Lowest level of a polyomino of 16 squares with repulsive walls

· · · A B ·
C · D E F G
H I J K L ·
M N O P · ·

In the union of these 16 unit squares, a particle has the energy ∫|∇ψ|² + ∮αψ², so that ∂ψ/∂n + αψ = 0 on the boundary. Here α = 0.5 on every wall. Bound the lowest eigenvalue λ, in the continuum. Where is the coarse lower bound's slack?

Bounds are rounded outwards (lower ones down, upper ones up). Gaps come from the printed bounds.

A constant ψ gives λ ≤ (0.5×22)/16 = 11/16. Along a straight run of squares, the energy per unit probability is at least the lowest level of an interval with the same length and end coefficients.

direction | runs | length | α at the ends | level ≥
along x | AB | 2 | 0.5, 0.5 | 0.4267
along x | C | 1 | 0.5, 0.5 | 0.9219
along x | DEFG, MNOP | 4 | 0.5, 0.5 | 0.1850
along x | HIJKL | 5 | 0.5, 0.5 | 0.1386
along y | AEKP | 4 | 0.5, 0.5 | 0.1850
along y | BFL, CHM, DJO | 3 | 0.5, 0.5 | 0.2644
along y | G | 1 | 0.5, 0.5 | 0.9219
along y | IN | 2 | 0.5, 0.5 | 0.4267

No square's two runs are cheaper than K's, so slicing gives λ ≥ 0.3236.

From above, try a piecewise bilinear ψ with these corner values:

 ·  ·  ·  8 10  8  ·
 5  4  9 13 14 10  6
 7  9 14 17 16 11  6
 9 13 16 17 13  9  ·
 7 10 12 12  9  ·  ·

Summed over A to P, ∫|∇ψ|² = (136 + 112 + 84 + 196 + 58 + 136 + 124 + 112 + 154 + 34 + 60 + 160 + 112 + 112 + 124 + 196)/6 = 955/3 and ∫ψ² = (4624 + 4024 + 1446 + 6418 + 8128 + 5920 + 2512 + 3304 + 6160 + 9232 + 8958 + 5482 + 3478 + 5908 + 7372 + 5950)/36 = 22229/9. The integral of ψ² is 1947 where α = 0.5. So λ ≤ 23253/44458 ≤ 0.5231.

Hersch's method gives each shared edge its own number p, and adds p∫ψ² over that edge to the energy on one side and −p∫ψ² on the other, which changes nothing in total. Each square then separates into intervals with these Robin coefficients at their ends (α at walls), and λ is at least the lowest square's level. The table gives each interval's two coefficients and its ground state, with rounded constants and coordinates measured within the square, and adds up the exact levels, each rounded down.

square | x ends: ground state | y ends: ground state | level ≥
A | (0.5, 0.089): cos(0.725x − 0.60) | (−0.351, 0.5): sinh(0.159(1−y) + 0.33) | 0.5263 − 0.0253 = 0.5010
B | (−0.089, 0.5): cos(0.567x + 0.16) | (−0.201, 0.5): cos(0.425y + 0.44) | 0.3214 + 0.1803 = 0.5017
C | (0.5, 0.5): cos(0.960x − 0.48) | (−0.604, 0.5): cosh(0.648(1−y) + 1.0) | 0.9219 − 0.4202 = 0.5017
D | (0.5, −0.101): cos(0.554x − 0.73) | (−0.19, 0.5): cos(0.441y + 0.41) | 0.3068 + 0.1946 = 0.5014
E | (0.101, 0.151): cos(0.496x − 0.20) | (−0.052, 0.351): cos(0.505y + 0.10) | 0.2462 + 0.2549 = 0.5011
F | (−0.151, 0.604): cos(0.560x + 0.26) | (−0.001, 0.201): cos(0.433y + 0.0023) | 0.3134 + 0.1871 = 0.5005
G | (−0.604, 0.5): cosh(0.648(1−x) + 1.0) | (0.5, 0.5): cos(0.960y − 0.48) | −0.4202 + 0.9219 = 0.5017
H | (0.5, −0.324): sin(0.115x + 0.23) | (−0.01, 0.604): cos(0.699y + 0.014) | 0.0132 + 0.4880 = 0.5012
I | (0.324, −0.224): sin(0.163x + 0.47) | (0.042, 0.5): cos(0.689y − 0.061) | 0.0265 + 0.4744 = 0.5009
J | (0.224, 0.006): cos(0.463x − 0.45) | (0.105, 0.19): cos(0.535y − 0.19) | 0.2146 + 0.2862 = 0.5008
K | (−0.006, 0.281): cos(0.500x + 0.012) | (0.21, 0.052): cos(0.501y − 0.40) | 0.2500 + 0.2506 = 0.5006
L | (−0.281, 0.5): sin(0.270(1−x) + 0.50) | (0.5, 0.001): cos(0.654y − 0.65) | 0.0731 + 0.4279 = 0.5010
M | (0.5, −0.288): sin(0.252x + 0.47) | (0.5, 0.01): cos(0.662y − 0.65) | 0.0634 + 0.4382 = 0.5016
N | (0.288, −0.123): cos(0.350x − 0.69) | (0.5, −0.042): cos(0.615y − 0.68) | 0.1227 + 0.3778 = 0.5005
O | (0.123, 0.08): cos(0.446x − 0.27) | (0.5, −0.105): cos(0.549y − 0.74) | 0.1991 + 0.3019 = 0.5010
P | (−0.08, 0.5): cos(0.577x + 0.14) | (0.5, −0.21): cos(0.411y − 0.88) | 0.3323 + 0.1685 = 0.5008

Hence λ ≥ 0.5005, set by F and N. Subdividing tightens this. Each row below uses the optimal p on its grid for the lower bound, and Rayleigh–Ritz with piecewise biquadratic functions for the upper one. Graded parts grow as 1:3:5:… from both ends.

parts per side | numbers p | functions | lower | upper | gap/upper | time
1 | 21 | 87 | 0.5010 | 0.5045 | 0.69% | 10 ms
2 equal | 106 | 301 | 0.5028 | 0.5042 | 0.28% | 20 ms
4 graded | 468 | 1113 | 0.50363 | 0.50404 | 0.081% | 60 ms
8 graded | 1960 | 4273 | 0.50390 | 0.50402 | 0.024% | 0.2 s
16 graded | 8016 | 16737 | 0.503983 | 0.504012 | 0.0058% | 1.1 s

With undivided squares, the best p makes all 16 levels equal, and their Lagrange multipliers act as probabilities. On the best trial state the 16 inequalities have a total slack of 0.504012 − 0.5010 ≈ 0.0030. The shares, uncertified, are:

square | multiplier | trial probability | slack
J | 10.4% | 10.4% | 13.9%
K | 10.2% | 10.2% | 11.5%
E | 9.2% | 9.1% | 11.6%
O | 8.4% | 8.4% | 1.3%
D | 7.3% | 7.4% | 5.4%
I | 7.1% | 7.0% | 8.2%
P | 6.9% | 7.0% | 2.4%
F | 6.6% | 6.6% | 3.5%
N | 6.7% | 6.6% | 0.5%
L | 6.1% | 6.2% | 4.2%
A | 5.0% | 5.0% | 7.3%
B | 4.5% | 4.4% | 1.1%
M | 3.9% | 3.8% | 0.1%
H | 3.7% | 3.8% | 7.3%
G | 2.5% | 2.6% | 4.4%
C | 1.5% | 1.5% | 17.3%